Three different atoms in a one-dimensional trap

Atoms A, B and C of masses 6, 3 and 2 move on a continuous line, each in a harmonic trap with ħ = ω = 1. Pairs repel by gδ(x − x′), with g(AB) = 0.5, g(AC) = 3 and g(BC) = 0.5. E is the third level of odd parity of the internal motion, without the centre of mass's ½.

Bounds are rounded outwards (lower ones down, upper ones up). Gaps come from the printed numbers.

In mass-scaled coordinates this is a plane oscillator, where a pair of reduced mass μ makes a δ line of strength γ = g√μ: 0.5√2 = 0.70711 for AB, 3√(3/2) = 3.6742 for AC and 0.5√(6/5) = 0.54772 for BC. Each ordering fills a wedge of angle φ, with cos²φ = 2 × (3/2)/6² = 1/12 (73.22°) for BAC, cos²φ = 2 × (6/5)/3² = 4/15 (58.91°) for ABC and cos²φ = (3/2) × (6/5)/2² = 9/20 (47.87°) for ACB. Free levels are 2, 2, 4, 4, 4, 4, 6, 6, …, and hard cores on all three pairs give 1 + 180°/47.87° in ACB, so 4 ≤ E ≤ 4.761.

Weinstein weakens each line by letting it act on only n Hermite modes. With G their free resolvent, each negative eigenvalue of 1/γ + G(ε) is a level lifted above ε. One mode for each line lifts this level by less than 0.01.

Rayleigh–Ritz with polynomials in each wedge's polar coordinates gives upper bounds. Gaps are relative to the shift from 4, about 0.125.
n | trial functions | lower | upper | gap | time
1 | hard cores | 4.00 | 4.77 | 616% | 0.11 s
2 | 18 | 4.12 | 4.28 | 128% | 0.12 s
4 | 60 | 4.125291 | 4.125361 | 0.056% | 0.15 s
8 | 126 | 4.1253012 | 4.1253024 | 0.00096% | 0.21 s
16 | 270 | 4.12530213 | 4.12530229 | 0.00013% | 0.44 s
So 4.12530213 ≤ E ≤ 4.12530229. Eight modes give 4.058 without AB (whose trial ⟨V⟩ is 0.044), 4.000 without AC (whose trial ⟨V⟩ is 0.027) and 4.073 without BC (whose trial ⟨V⟩ is 0.045).

The same methods enclose the other low levels of this symmetry.
level | free | bounds (lower at n = 8) | all cores hard
lowest | 2 | [2.441891, 2.441895] | 1 + 180°/73.22° ≈ 3.458 in BAC
second | 2 | [2.948745, 2.948772] | 1 + 180°/58.91° ≈ 4.056 in ABC
fourth | 4 | [4.387728, 4.387739] | 3 + 180°/73.22° ≈ 5.458 in BAC
fifth | 4 | [4.861279, 4.861335] | 1 + 360°/73.22° ≈ 5.917 in BAC
sixth | 4 | [4.905628, 4.905667] | 3 + 180°/58.91° ≈ 6.056 in ABC

Scaling all couplings:
g(AB), g(AC), g(BC) | lower at n = 16 | upper
0.05, 0.3, 0.05 | 4.0130086 | 4.0130087
0.25, 1.5, 0.25 | 4.0644002 | 4.0644004
1, 6, 1 | 4.2292276 | 4.2292282
5, 30, 5 | 4.5458081 | 4.5458091